Handy–Bessis bounds for the potential 1/r + r² (three dimensions, ℓ = 1)

A particle in three dimensions has H = p² + V(r), with V = 1/r + r² and ħ = 2m = 1. Its angular momentum is ℓ = 1. Bound the lowest level of this sector, E₀.

Bounds, including derived ones, are rounded outwards (lower ones down, upper ones up). Widths come from the printed numbers.

The reduced radial function u obeys −u″ + Uu = Eu, with U = 2r⁻² + r⁻¹ + r², and vanishes at the origin like r². The lowest state has no node, so μₜ = ∫rᵗ Gu dr, with G = r², are the moments of a positive measure. For a test function Gh, (H − E)Gh = GR with
  R = −h″ − 4r⁻¹h′ + (r² + r⁻¹ − E)h.
At E = E₀, ∫GRu dr = 0. Taking h = rᵗ gives
  μₜ₊₂ − Eμₜ + μₜ₋₁ − t(t + 3)μₜ₋₂ = 0
With μ₀ = 1, in terms of E, μ₁ and μ₋₁,
  μ₂ = E − μ₋₁
  μ₃ = −1 + Eμ₁ + 4μ₋₁
  μ₄ = 10 + E² − μ₁ − Eμ₋₁
  μ₅ = −2E + 18μ₁ + E²μ₁ + μ₋₁ + 4Eμ₋₁

Their Hankel matrix must be positive, also when weighted by r⁻¹. For instance,
  μ₂ − μ₁² = E − μ₋₁ − μ₁² ≥ 0
  μ₁μ₃ − μ₂² = −E² − μ₁ + 2Eμ₋₁ + Eμ₁² + 4μ₁μ₋₁ − μ₋₁² ≥ 0
Where that fails, some h has R > 0, which the integral above forbids at E₀. At E = 4.7,
  h = r² − 6r + 9.7
  h′ = 2r − 6
  h″ = 2
  R = r⁴ − 6r³ + 5r² + 29.2r − 61.59 + 33.7r⁻¹
R is positive for r > 0, with minimum 0.40 at r ≈ 1.26. As h > 0 too, the local energy E + R/h exceeds E, and E₀ > 4.7 (Barta).
At E = 8,
  h = r⁴ − 10r³ + 32r² − 27r − 17
  h′ = 4r³ − 30r² + 64r − 27
  h″ = 12r² − 60r + 64
  R = r⁶ − 10r⁵ + 24r⁴ + 54r³ − 311r² + 428r − 211 + 91r⁻¹
R is positive for r > 0, with minimum 0.34 at r ≈ 2.43. Here h changes sign at r ≈ 2.76. Kept only where h < 0, so that hR < 0, the test function is a trial state of energy below E, so E₀ < 8.
The table has the best bounds found as more moments are used, each with an exactly checked h. Diagonalization guides the search for E. The interval's width is relative to the first excitation energy in this sector, E₁ − E₀ ≈ 3.93.

moments up to | matrix size | E₀ | width | seconds
r² | 2 | ≥ 1.8 | — | 0.02
r⁴ | 3 | ≥ 4.9 | — | 0.02
r⁶ | 4 | [5.23, 7.2] | 0.50 | 0.04
r⁸ | 5 | [5.55, 5.83] | 0.071 | 0.05
r¹⁰ | 6 | [5.720, 5.81] | 0.023 | 0.06
r¹² | 7 | [5.725, 5.743] | 0.0046 | 0.06
r¹⁴ | 8 | [5.7336, 5.7360] | 6.1×10⁻⁴ | 0.06
r¹⁶ | 9 | [5.73504, 5.73560] | 1.4×10⁻⁴ | 0.08
r²⁰ | 11 | [5.735123, 5.735137] | 3.6×10⁻⁶ | 0.1
r²⁴ | 13 | [5.73513020, 5.73513070] | 1.3×10⁻⁷ | 0.2

With moments up to r⁸: without the matrix weighted by r⁻¹, only E₀ ≥ 2.4 is found. Any positive factor may multiply both the measure and the test function, which changes the recursion. With moments up to r⁸, and factors scaled to the diagonalized state's size:

factor | E₀ | width
exp(−0.7r) | [5.706, 5.90] | 0.049
exp(−1.6r) | [5.65, 5.751] | 0.026
exp(−4r) | [5.65, 5.81] | 0.041
exp(−0.2r²) | [5.729, 5.766] | 0.0094
exp(−0.5r²) | [5.7351277, 5.7351320] | 1.1×10⁻⁶
exp(−r²) | ≤ 5.84 | —

With the factor exp(−0.5r²),
  R = −h″ + (2r − 4r⁻¹)h′ + (5 + r⁻¹ − E)h
  [(2t + 5) − E]μₜ + μₜ₋₁ − t(t + 3)μₜ₋₂ = 0
At E = 5.7334,
  h = r⁴ + 200r³ − 2000r² + 15000r + 63700
  h′ = 4r³ + 600r² − 4000r + 15000
  h″ = 12r² + 1200r − 4000
  R = 7.2666r⁴ + 1054.32r³ − 6361.2r² + 13399r − 11717.58 + 3700r⁻¹
R is positive for r > 0, with minimum 34 at r ≈ 2.06. Also h > 0, so E₀ > 5.7334.
At E = 5.737,
  h = r⁴ − 10r³ + 52r² − 290r − 1140
  h′ = 4r³ − 30r² + 104r − 290
  h″ = 12r² − 60r + 104
  R = 7.263r⁴ − 51.63r³ + 131.676r² − 134.27r + 30.18 + 20r⁻¹
R is positive for r > 0, with minimum 0.80 at r ≈ 1.38. Here h changes sign at r ≈ 9.22, so E₀ < 5.737.

moments up to | E₀ with this factor | width | seconds
r² | [5.706, 5.752] | 0.012 | 0.02
r⁴ | [5.7341, 5.7358] | 4.3×10⁻⁴ | 0.02
r⁶ | [5.735081, 5.735158] | 2.0×10⁻⁵ | 0.03
r⁸ | [5.7351277, 5.7351320] | 1.1×10⁻⁶ | 0.04
r¹⁰ | [5.73513039, 5.73513065] | 6.6×10⁻⁸ | 0.04

Perturbation theory about the Coulomb potential −6.4/r, whose lowest state is r² exp(−1.6r), multiplies that state by 1 + h₁ + h₂ + …, with
  h₁ = (7104r − 1125r² − 400r³)/3840
  h₂ = (359910153r² − 115038000r³ − 24090600r⁴ + 8640000r⁵ + 1280000r⁶)/235929600
Its partial sums, of the terms as rounded, compare with the best bounds on E₀ as follows.

order | energy term | sum | (sum − nearer bound)/(E₁ − E₀)
0 and 1 | 20127/3200 ≈ 6.290 | 6.290 | 0.14
2 | ≈ −1.565 | 4.725 | −0.26
3 | ≈ 7.393 | 12.118 | 1.6
4 | ≈ −77.001 | −64.883 | −18

Let E* be the lowest level for ℓ = 2. With test functions r³ exp(−0.5r²) h,
  R = −h″ + (2r − 6r⁻¹)h′ + (7 + r⁻¹ − E)h
  [(2t + 7) − E]μₜ + μₜ₋₁ − t(t + 5)μₜ₋₂ = 0
  μ₋₁ = −7 + E
At E = 7.5927,
  h = r⁴ + 100r³ − 1200r² + 10000r + 65000
  h′ = 4r³ + 300r² − 2400r + 10000
  h″ = 12r² + 600r − 2400
  R = 7.4073r⁴ + 541.73r³ − 4024.76r² + 10473r − 11725.5 + 5000r⁻¹
R is positive for r > 0, with minimum 43 at r ≈ 2.34. Also h > 0, so E* > 7.5927.
At E = 7.596,
  h = r⁴ − 10r³ + 50r² − 260r − 1470
  h′ = 4r³ − 30r² + 100r − 260
  h″ = 12r² − 60r + 100
  R = 7.404r⁴ − 53.04r³ + 124.2r² − 75.04r − 83.88 + 90r⁻¹
R is positive for r > 0, with minimum 1.2 at r ≈ 2.51. Here h changes sign at r ≈ 9.40, so E* < 7.596.
Moments up to r¹⁰ put E* in [7.59435088, 7.59435096], and E* − E₀ in [1.85922023, 1.85922057].